Three charges, L = 1 with even parity: a moment bootstrap for the energy, and which identities to add

Particles 1, 2 and 3 move with masses 1, 10 and 0.5 and charges −1, −1 and 2, and their centre of mass is at rest. The distances of 1 and 2 from 3 are a and b, and from each other u. Throughout, ∇² stands for Σ∇ᵢ²/mᵢ and ∇f·∇g for Σ∇ᵢf·∇ᵢg/mᵢ, summed over the moving particles. E is the lowest level with orbital angular momentum 1 and even parity. In units with ħ = 1, in which the Coulomb energy of unit charges at unit distance is 1,
  H = −∇²/2 + V, with V = −2/a − 2/b + 1/u.
A large variational calculation gives E ≈ −0.317856 (computed), and the continuum for this symmetry starts at −5/21 (the symmetry rules out s orbitals). The task is to prove a lower bound without a basis set.

The configurations are |a − b| ≤ u ≤ a + b. The cosines of the triangle's angles at 1, 2 and 3 are c₁ = (a² + u² − b²)/(2au), c₂ = (b² + u² − a²)/(2bu) and c = (a² + b² − u²)/(2ab). The Cartesian coordinates x₁, y₁, x₂, y₂ are measured from 3. The lowest state with angular momentum 0 about the z axis is unique and has no nodes beyond those that its symmetry forces, so it is χ times a function of a, b and u, where χ = x₁y₂ − y₁x₂. As ∇²χ = 0, ∇²(χf) = χΔf, where Δf = ∇²f + 2∇χ·∇f/χ. Then
  |∇a|² = 3, |∇b|² = 21/10, |∇u|² = 11/10, ∇a·∇b = 2c, ∇a·∇u = c₁, ∇b·∇u = c₂/10, Δa = 12/a, Δb = 42/(5b), Δu = 22/(5u).

Let ψ be the lowest state, ⟨X⟩ the mean of X with weight |ψ|², and g = ∇ ln(ψ/χ). For any function f, ⟨f(H − E)⟩ = 0, which after integrating by parts reads
  ⟨f|g|²/2 + f(V − E) − Δf/4⟩ = 0.
For any vector field Y, integrating by parts gives
  ⟨Y·g + div Y/2⟩ = 0,
where div includes the weight |χ|², so that div(h∇v) = ∇h·∇v + hΔv. Here Y and ∇f must stay bounded near the charges, have no jumps, and grow at most like a power, so that no boundary term is left. The bootstrap keeps a few of these identities, forgets that they come from a wave function, and allows any probability distribution of the configuration and of g that satisfies them. The bound is the lowest energy of any allowed distribution. An identity that this distribution already satisfies can't improve it alone. One that it violates may not either, if other distributions tie with it. To prove a bound, add the identities with multipliers, so that f and Y become sums, and κ multiplies the virial theorem, ⟨|g|²/2 − V′/2⟩ = 0, where V′ is the derivative of V with respect to a dilation, which multiplies each term by its degree in length. Completing the square in g gives
  ⟨f(V − E) − κV′/2 − Δf/4 + div Y/2 − |Y|²/(2(f + κ))⟩ ≤ 0, provided that f ≥ 0 and f + κ ≥ 0.
So if the function in these brackets is nowhere negative with E₀ in place of E, then (E − E₀)⟨f⟩ ≥ 0, and E ≥ E₀. “Proved” means that this was verified rigorously for all configurations by Bernstein subdivision. Proved bounds are rounded down, and the gaps and their percentages come from the bounds and E as printed. Limits are for ε → 0⁺, and a vanishing probability can still add to a mean that is large there. The distributions are rounded, so they meet even the kept identities only to within about 3% of their terms.

Each round scans a list of 28 simple identities for single additions, taking each f with its matching Y. It also looks for groups, by adding all the identities up to some degree and, if they gain, dropping the least useful in turn. It sets aside additions that gain too little, are numerically doubtful, or would bring more than 8 new identities or 20 in all. Of the rest it keeps the one with the largest estimate of ln(old gap/new gap)/(n + 1), even if another has a better bound. Here n is the number of identities added, and the gap is to the computed E. Any other additions shown are picked afterwards, and only if their bounds are worse and don't nearly tie. The tests on the distributions also come afterwards, and play no part in the choice.

Start with (1), (2) and (3):
  (1) f = 1: ⟨|g|²⟩/2 − 2⟨1/a⟩ − 2⟨1/b⟩ + ⟨1/u⟩ − E = 0.
  (2) Y = ∇a: ⟨∇a·g⟩ + 6⟨1/a⟩ = 0.
  (3) Y = ∇b: ⟨∇b·g⟩ + 21⟨1/b⟩/5 = 0.
With f = 1 and Y = 0.334∇a + 0.477∇b, E ≥ −0.73 is proved, which leaves a gap of 0.41 to the computed E.
The allowed distribution with the lowest energy is about this one (computed), which no wave function has:
  probability 1 at a = 1/ε + 5, b = 5, u = 1/ε (particle 1 far away, in line on the same side of 3), with g = −0.334∇a − 0.477∇b
  probability 0.33ε at a = ε, b = 5 + ε, u = 5 (particle 1 at 3, in line on the same side of 3), with g = −0.334∇a − 0.477∇b
  probability 0.2ε at a = 5 + ε, b = ε, u = 5 (particle 2 at 3, in line on the same side of 3), with g = −0.334∇a − 0.477∇b

Round 1. Some of the candidate identities, tested on this distribution with E = −0.73:
  (4) f = u: ⟨u|g|²⟩/2 − 11⟨1/u⟩/10 + 1 − 2⟨u/a⟩ − 2⟨u/b⟩ − E⟨u⟩ = 0.
    Here the left side tends to +∞.
  (5) Y = u∇b: ⟨u∇b·g⟩ + 21⟨u/b⟩/5 + ⟨c₂⟩/20 = 0.
    Here the left side tends to −∞.
  (6) Y = u∇u: ⟨u∇u·g⟩ + 11/4 = 0.
    Here the left side tends to −∞.
  (7) Y = b∇a: ⟨b∇a·g⟩ + 6⟨b/a⟩ + ⟨c⟩ = 0.
    Here the left side is −9.78 + 9.90 + 1.00 ≈ 1.12.
  (8) f = a: ⟨a|g|²⟩/2 − 3⟨1/a⟩ − 2 − 2⟨a/b⟩ + ⟨a/u⟩ − E⟨a⟩ = 0.
    Here the left side tends to +∞.
  (9) Y = a∇b: ⟨a∇b·g⟩ + 21⟨a/b⟩/5 + ⟨c⟩ = 0.
    Here the left side tends to −∞.
  (10) The virial theorem, from ⟨[H, G]⟩ = 0 for the generator G of dilations: ⟨|g|²⟩/2 − ⟨1/a⟩ − ⟨1/b⟩ + ⟨1/u⟩/2 = 0.
    Here the left side is 0.725 − 0.330 − 0.400 + 0 ≈ −0.005.
  (11) Y = b∇b: ⟨b∇b·g⟩ + 21/4 = 0.
    Here the left side is −8.35 + 5.25 ≈ −3.10.
  (12) Y = ∇u: ⟨∇u·g⟩ + 11⟨1/u⟩/5 = 0.
    Here the left side is −0.286 + 0 ≈ −0.286.
Adding identities to those kept so far would give (computed):
  (10): no gain (meaning under about 1% of what is left to gain)
  (4), (5), (6), (7), (8), (9) and (11): E ≥ −0.35
  (12): no gain
Keep (4), (5), (6), (7), (8), (9) and (11). Leaving one of them out would give, for example (computed):
  (4), (5), (6), (7), (8) and (9) alone: E ≥ −0.45
  (4), (5), (6), (7), (8) and (11) alone: E ≥ −0.37
With f = 1 + 0.34a + 0.38u and Y = (0.63 + 0.135b)∇a + (0.66 + 0.16a − 0.12b + 0.2u)∇b + 0.16u∇u, E ≥ −0.349 is proved, which leaves a gap of 0.031.
The allowed distribution with the lowest energy is about this one (computed), which no wave function has:
  probability 0.62 at a = 3.87, b = 5.72, u = 6.87 (89° apart as seen from 3), with g = −0.285∇a − 0.399∇b − 0.223∇u
  probability 0.38 at a = 9.7, b = 2.86, u = 6.84 (in line on the same side of 3), with g = −0.147∇a − 0.469∇b − 0.159∇u
  probability 0.79ε² at a = 1/ε², b = 1/ε² + 1/ε, u = 1/ε (both far away, in line on the same side of 3), with g = −0.397∇a − 0.12∇b
  probability 0.17ε² at a = 1/ε, b = 1/ε², u = 1/ε² + 1/ε (both far away, in line on opposite sides of 3), with g = −0.355∇a − 0.211∇b − 0.421∇u
  probability 0.057ε² at a = 1.4/ε, b = 1/ε² + 1/ε, u = 1/ε² + 0.4/ε (both far away, 65° apart as seen from 3), with g = −0.355∇a − 0.211∇b − 0.421∇u

Round 2. Some of the candidate identities, tested on this distribution with E = −0.349:
  (12) as above.
    Here the left side is −0.375 + 0.321 ≈ −0.054.
  (13) Y = a∇a: ⟨a∇a·g⟩ + 15/2 = 0.
    Here the left side is −9.17 + 7.50 ≈ −1.67.
  (14) Y = u∇a: ⟨u∇a·g⟩ + 6⟨u/a⟩ + ⟨c₁⟩/2 = 0.
    Here the left side is −8.45 + 8.21 + 0.36 ≈ 0.12.
  (10) as above.
    Here the left side is 0.388 − 0.199 − 0.241 + 0.073 ≈ 0.021.
Adding identities to those kept so far would give (computed):
  (12): E ≥ −0.3459
  (10): E ≥ −0.3466
  (12), (13) and (14): E ≥ −0.3316
Keep (12), (13) and (14). Leaving one of them out would give, for example (computed):
  (12) and (13) alone: E ≥ −0.3400
  (12) and (14) alone: E ≥ −0.3459
With f = 1 + 0.05a + 0.307u and Y = (0.393 − 0.05a + 0.053b + 0.05u)∇a + (0.55 + 0.07a − 0.045b + 0.1u)∇b + (0.13u − 0.3)∇u, E ≥ −0.332 is proved, which leaves a gap of 0.014.

Round 3. Some of the candidate identities:
  (15) Y = b∇u: ⟨b∇u·g⟩ + 11⟨b/u⟩/5 + ⟨c₂⟩/20 = 0.
  (16) f = ab: ⟨ab|g|²⟩/2 − 21⟨a/b⟩/10 − 3⟨b/a⟩ − 2⟨a⟩ + ⟨ab/u⟩ − 2⟨b⟩ − ⟨c⟩ − E⟨ab⟩ = 0.
  (17) Y = a∇u: ⟨a∇u·g⟩ + 11⟨a/u⟩/5 + ⟨c₁⟩/2 = 0.
Adding identities to those kept so far would give (computed):
  (15): E ≥ −0.3311
  (16): E ≥ −0.3278
  (17): no gain
Keep (16). With f = 1 + 0.041a + 0.309u + 0.002ab and Y = (0.376 − 0.05a + 0.052b + 0.053u)∇a + (0.5 + 0.09a − 0.029b + 0.079u)∇b + (0.128u − 0.3)∇u, E ≥ −0.3282 is proved, which leaves a gap of 0.010.
The allowed distribution with the lowest energy is about this one (computed), which no wave function has:
  probability 0.58 at a = 9.2, b = 3.89, u = 8.53 (68° apart as seen from 3), with g = −0.14∇a − 0.462∇b − 0.194∇u
  probability 0.22 at a = 2.99, b = 2.74, u = 4.15 (93° apart as seen from 3), with g = −0.243∇a − 0.42∇b − 0.095∇u
  probability 0.2 at a = 8.2, b = 10.4, u = 7.8 (48° apart as seen from 3), with g = −0.235∇a − 0.396∇b − 0.178∇u
  probability 0.35ε at a = 2, b = 1/ε, u = 1/ε + 2 (particle 2 far away, in line on opposite sides of 3), with g = −0.335∇a − 0.16∇b − 0.409∇u
  probability 0.17ε at a = 1/ε, b = 1.2, u = 1/ε + 1.2 (particle 1 far away, in line on opposite sides of 3), with g = −0.0085∇a − 0.48∇b − 0.363∇u

Round 4. Some of the candidate identities, tested on this distribution with E = −0.3282:
  (18) f = u²: ⟨u²|g|²⟩/2 − 11/4 − 2⟨u²/a⟩ − 2⟨u²/b⟩ + ⟨u⟩ − E⟨u²⟩ = 0.
    Here the left side tends to −∞.
  (19) Y = u²∇a: ⟨u²∇a·g⟩ + 6⟨u²/a⟩ + ⟨uc₁⟩ = 0.
    Here the left side tends to +∞.
  (20) Y = au∇b: ⟨au∇b·g⟩ + 21⟨au/b⟩/5 + ⟨ac₂⟩/20 + ⟨uc⟩ = 0.
    Here the left side tends to +∞.
  (10) as above.
    Here the left side is 0.346 − 0.161 − 0.249 + 0.073 ≈ 0.009.
  (21) f = b: ⟨b|g|²⟩/2 − 21⟨1/b⟩/10 − 2 − 2⟨b/a⟩ + ⟨b/u⟩ − E⟨b⟩ = 0.
    Here the left side is 1.91 − 0.52 − 2.00 − 1.75 + 0.68 + 1.74 ≈ 0.06.
  (22) Y = au∇a: ⟨au∇a·g⟩ + 15⟨u⟩/2 + ⟨ac₁⟩/2 = 0.
    Here the left side tends to +∞.
  (15) as above.
    Here the left side is −1.78 + 1.49 + 0.02 ≈ −0.27.
Adding identities to those kept so far would give (computed):
  (21): E ≥ −0.3277
  (10), (18), (19), (20) and (22): E ≥ −0.3240
  (15): E ≥ −0.3276
Keep (10), (18), (19), (20) and (22). Leaving one of them out would give, for example (computed):
  (10), (18), (19) and (20) alone: E ≥ −0.3276
  (18), (19), (20) and (22) alone: E ≥ −0.3248
With f = 1 + 0.11a + 0.152u + 0.0018ab + 0.0042u², Y = (0.4661 − 0.014a + 0.054b + 0.0003u − 0.0016au + 0.00193u²)∇a + (0.576 + 0.09a − 0.028b + 0.04u + 0.002au)∇b + (0.1382u − 0.46)∇u and κ = 0.4, E ≥ −0.3243 is proved, which leaves a gap of 0.0064.
One more round was tried, but did not end in a better proved bound.

With 19 identities, the gap is 1.6% of the first one, and 8.1% of the binding energy.